A ground-state bootstrap for a spin-½ chain with YXY and Z terms

Each site n ∈ ℤ has a spin ½, with Pauli matrices Xₙ, Yₙ, Zₙ, and

H = Σₙ [−YₙXₙ₊₁Yₙ₊₂ + Zₙ].

Without a trial state, bound ⟨Zₙ⟩ and the energy per site, e, in every translation-invariant ground state.

Bounds are rounded outwards (lower ones down, upper ones up). Widths and percentages come from the printed bounds.

A ground state is stationary and no local operator A can lower its energy, so ⟨[H, A]⟩ = 0 and ⟨A†[H, A]⟩ ≥ 0. Here

[H, Xₙ] = 2i(Yₙ + Yₙ₋₂Xₙ₋₁Zₙ + ZₙXₙ₊₁Yₙ₊₂),
[H, Yₙ] = 2i(−Xₙ − Yₙ₋₁ZₙYₙ₊₁),
[H, Zₙ] = 2i(−Yₙ₋₂Xₙ₋₁Xₙ + Yₙ₋₁YₙYₙ₊₁ − XₙXₙ₊₁Yₙ₊₂).

A semidefinite program over locally translation-invariant density matrices on four spins gives only ⟨Zₙ⟩ ≥ −1. Each line adds one equation, or the real part of one inequality, rescaled and with its strings translated to the origin. It was picked for its gain and brevity, from up to 12 violated ones tried at that step. Its value at the previous optimum and the program's new bound follow. Any last steps that gained almost nothing are left out.
- A = Y₁Y₂Y₃: ⟨Z₁ + X₁Y₂Y₃ + Y₁X₂Y₃ + Y₁Y₂X₃ + Y₁Z₂Y₄ + Y₁Z₃Y₄⟩ = 0 (was −1.00), and now ⟨Zₙ⟩ ≥ −0.941.

Starting afresh from ⟨Zₙ⟩ ≤ 1:
- A = X₁Y₂ + 2Y₁X₂ − 2iY₁Y₂: ⟨26Z₁ + 12Z₁Z₂ − 13Y₁X₂Y₃⟩ ≤ −12 (was 38.00), and now ⟨Zₙ⟩ ≤ 0.152.
- A = 2X₁Y₂ + 2Y₁X₂ − iY₁Y₂: ⟨17Z₁ + 4Z₁Z₂ − 5Y₁X₂Y₃⟩ ≤ −4 (was −3.24), and now ⟨Zₙ⟩ ≤ 0.120.

Starting afresh from e ≤ 1.267:
- A = 2X₁X₂ − 2iX₁Y₂ − iY₁X₂: ⟨26Z₁ + 12Z₁Z₂ − 21Y₁X₂Y₃ − 8Y₁X₂Y₃Z₄ − 4Z₁Y₂X₃Y₄⟩ ≤ −12 (was 40.78), and now e ≤ 0.198.
- A = 2X₁ − 2iY₁ − X₁Z₂: ⟨5Z₁ − 4Z₁Z₂ − 15Y₁X₂Y₃ + 4Y₁Y₂X₃ + 4Y₁X₂Y₃Z₄⟩ ≤ −8 (was 9.95), and now e ≤ −0.354.
- A = X₁ − 2iY₁: ⟨5Z₁ − 6Y₁X₂Y₃⟩ ≤ −4 (was −2.38), and now e ≤ −0.619.

The state may be averaged over complex conjugation and over the Pauli strings that commute with H, which settles many equations. With the remaining ones that fit the window (for single strings A within it), and the inequalities of all A on k adjacent spins, the bounds are as follows. Widths are those of e, relative to the estimate |e| ≈ 1.19835 from the trial state below.

spins | k | equations | ⟨Zₙ⟩ | e | width / |e| | time
3 | 1 | 0 | −1 to 0.317 | −1.415 to −0.632 | 65% | 0.05 s
4 | 2 | 1 | −0.941 to 0.065 | −1.267 to −0.714 | 46% | 0.07 s
5 | 3 | 5 | −0.873 to −0.283 | −1.248 to −0.963 | 24% | 0.2 s
6 | 4 | 32 | −0.839 to −0.325 | −1.248 to −1.108 | 12% | 3 s

A matrix-product state of bond dimension 32 has ⟨Zₙ⟩ = −0.6205 and proves e ≤ −1.19835. On six spins:

conditions | ⟨Zₙ⟩
equations only | −0.846 to 0.846
equations, k = 1 | −0.846 to −0.067
equations, k = 2 | −0.846 to −0.147
equations, k = 3 | −0.845 to −0.316
equations, k = 4 | −0.839 to −0.325
e ≤ −1.19835 only | −0.874 to −0.324
equations, k = 4, e ≤ −1.19835 | −0.766 to −0.433

On six spins positivity alone gives e ≥ −1.248, and commutators add nothing to these digits. Without a trial state, the best bounds are −0.839 ≤ ⟨Zₙ⟩ ≤ −0.325 and −1.248 ≤ e ≤ −1.108. They come from the first table's row for six spins. The programs' certificates are not printed.